20 free fermions in a polyomino of 13 squares

· A · B · ·
· C D E · ·
F G H I J K
L M · · · ·

A to M are unit squares. Spinless fermions fill the lowest 20 levels λₙ of the continuum −∇² in their union, which has hard walls. Bound each level and the total energy. What would spin change?

Bounds are rounded outwards (lower ones down, upper ones up). Gaps and percentages come from the printed bounds.

With area 13, the Li–Yau bound on the sum is 2π×20²/13 ≥ 193.3. Cutting the region into rectangles, and freeing each side that isn't entirely wall, lowers every level. A rectangle's levels are π² times the sum of (half-waves/length)² along x and y:

piece | size | hard on | levels/π²
A, B | 1×1 | left, right, top | 1 + (1/2)² = 5/4; too high: 1 + (3/2)² = 13/4
CDE | 3×1 | left, right | (1/3)² + 0 = 1/9; (2/3)² + 0 = 4/9; 1 + 0 = 1; (1/3)² + 1 = 10/9; (2/3)² + 1 = 13/9; (4/3)² + 0 = 16/9; 1 + 1 = 2; too high: (4/3)² + 1 = 25/9
FGLM | 2×2 | left, bottom | (1/4)² + (1/4)² = 1/8; (1/4)² + (3/4)² = 5/8; (3/4)² + (1/4)² = 5/8; (3/4)² + (3/4)² = 9/8; (1/4)² + (5/4)² = 13/8; (5/4)² + (1/4)² = 13/8; too high: (3/4)² + (5/4)² = 17/8
HI | 2×1 | bottom | 0 + (1/2)² = 1/4; (1/2)² + (1/2)² = 1/2; 1 + (1/2)² = 5/4; too high: 0 + (3/2)² = 9/4
JK | 2×1 | right, bottom, top | (1/4)² + 1 = 17/16; (3/4)² + 1 = 25/16; too high: (5/4)² + 1 = 41/16

Hard partitions raise every level:

piece | size | levels/π²
AC | 1×2 | 1 + (1/2)² = 5/4; 1 + 1 = 2; 1 + (3/2)² = 13/4; too high: 2² + (1/2)² = 17/4
B | 1×1 | 1 + 1 = 2; too high: 1 + 2² = 5
DEHI, FGLM | 2×2 | (1/2)² + (1/2)² = 1/2; (1/2)² + 1 = 5/4; 1 + (1/2)² = 5/4; 1 + 1 = 2; (1/2)² + (3/2)² = 5/2; (3/2)² + (1/2)² = 5/2; 1 + (3/2)² = 13/4; (3/2)² + 1 = 13/4; too high: (1/2)² + 2² = 17/4
JK | 2×1 | (1/2)² + 1 = 5/4; 1 + 1 = 2; (3/2)² + 1 = 13/4; too high: (1/2)² + 2² = 17/4

Crouzeix–Raviart levels μₙ on triangles of diameter at most h give 1/λₙ ≤ 1/μₙ + (0.1893h)² (Liu). This proves λ₂₃ ≥ 30.4, which lets the Lehmann–Goerisch method turn 22 piecewise polynomial Ritz functions into lower bounds. Level by level, there are four lower bounds and two upper ones:

n | ≥ cut | ≥ enclosing 6×4 box | ≥ Liu | ≥ Lehmann | ≤ Ritz | ≤ partitioned
1 | 1.09 | 0.89 | 3.00 | 3.0418 | 3.0419 | 4.94
2 | 1.23 | 1.71 | 4.49 | 4.5362 | 4.5363 | 4.94
3 | 2.46 | 2.74 | 6.32 | 6.3911 | 6.3912 | 12.34
4 | 4.38 | 3.08 | 9.30 | 9.4407 | 9.4409 | 12.34
5 | 4.93 | 3.56 | 9.90 | 10.0419 | 10.0421 | 12.34
6 | 6.16 | 4.93 | 10.44 | 10.5974 | 10.5975 | 12.34
7 | 6.16 | 5.00 | 11.81 | 11.9622 | 11.9623 | 12.34
8 | 9.86 | 5.82 | 12.02 | 12.1772 | 12.1773 | 12.34
9 | 10.48 | 6.64 | 13.88 | 14.0665 | 14.0666 | 19.74
10 | 10.96 | 6.85 | 14.14 | 14.3537 | 14.3539 | 19.74
11 | 11.10 | 7.47 | 15.83 | 16.0919 | 16.0920 | 19.74
12 | 12.33 | 8.01 | 16.63 | 16.9176 | 16.9178 | 19.74
13 | 12.33 | 9.32 | 19.04 | 19.4350 | 19.4353 | 19.74
14 | 12.33 | 9.93 | 19.35 | 19.7392 | 19.7393 | 24.68
15 | 14.25 | 10.14 | 20.84 | 21.3040 | 21.3046 | 24.68
16 | 15.42 | 10.48 | 22.45 | 22.9501 | 22.9515 | 24.68
17 | 16.03 | 10.96 | 22.58 | 23.0819 | 23.0835 | 24.68
18 | 16.03 | 12.33 | 23.72 | 24.2780 | 24.2799 | 32.08
19 | 17.54 | 12.33 | 24.93 | 25.5258 | 25.5296 | 32.08
20 | 19.73 | 12.40 | 26.50 | 27.1306 | 27.1380 | 32.08

Below, bracketing sums the cut and partitioned columns, and the finer Liu row and the last row sum theirs. The other rows are separate runs. Rows with a polynomial degree use Lehmann–Goerisch and Ritz, on meshes that are plain or graded towards the re-entrant corners. Liu's totals are compared with the last upper bound.

method | size | total ≥ | total ≤ | gap/upper | time
bracketing | 6 and 5 pieces | 204 | 378 | 46% | –
Liu, h = 0.50 | 290 edges | 243.2 | – | 22% | 60 ms
Liu, h = 0.13 | 4904 edges | 307.1 | – | 1.9% | 0.7 s
degree 2 | 83 functions | no bound, as Ritz value 22 is 36.39 | 351.6 | – | 9 ms
degree 3 | 202 functions | no bound, as Ritz value 22 is 30.54 | 316.1 | – | 20 ms
degree 3, graded | 712 functions | 292 | 315 | 7.3% | 80 ms
degree 5, graded | 3496 functions | 313.062 | 313.082 | 0.0064% | 0.3 s

With spin ½, the 20 particles can share orbitals.

up, down | lower | upper | share of the polarized energy
19, 1 | 288.97 | 288.99 | 92%
18, 2 | 267.98 | 268.00 | 86%
17, 3 | 250.09 | 250.11 | 80%
16, 4 | 236.45 | 236.47 | 76%
15, 5 | 223.54 | 223.56 | 71%
14, 6 | 212.84 | 212.85 | 68%
13, 7 | 205.06 | 205.07 | 66%
12, 8 | 197.80 | 197.81 | 63%
11, 9 | 194.95 | 194.96 | 62%
10, 10 | 193.21 | 193.22 | 62%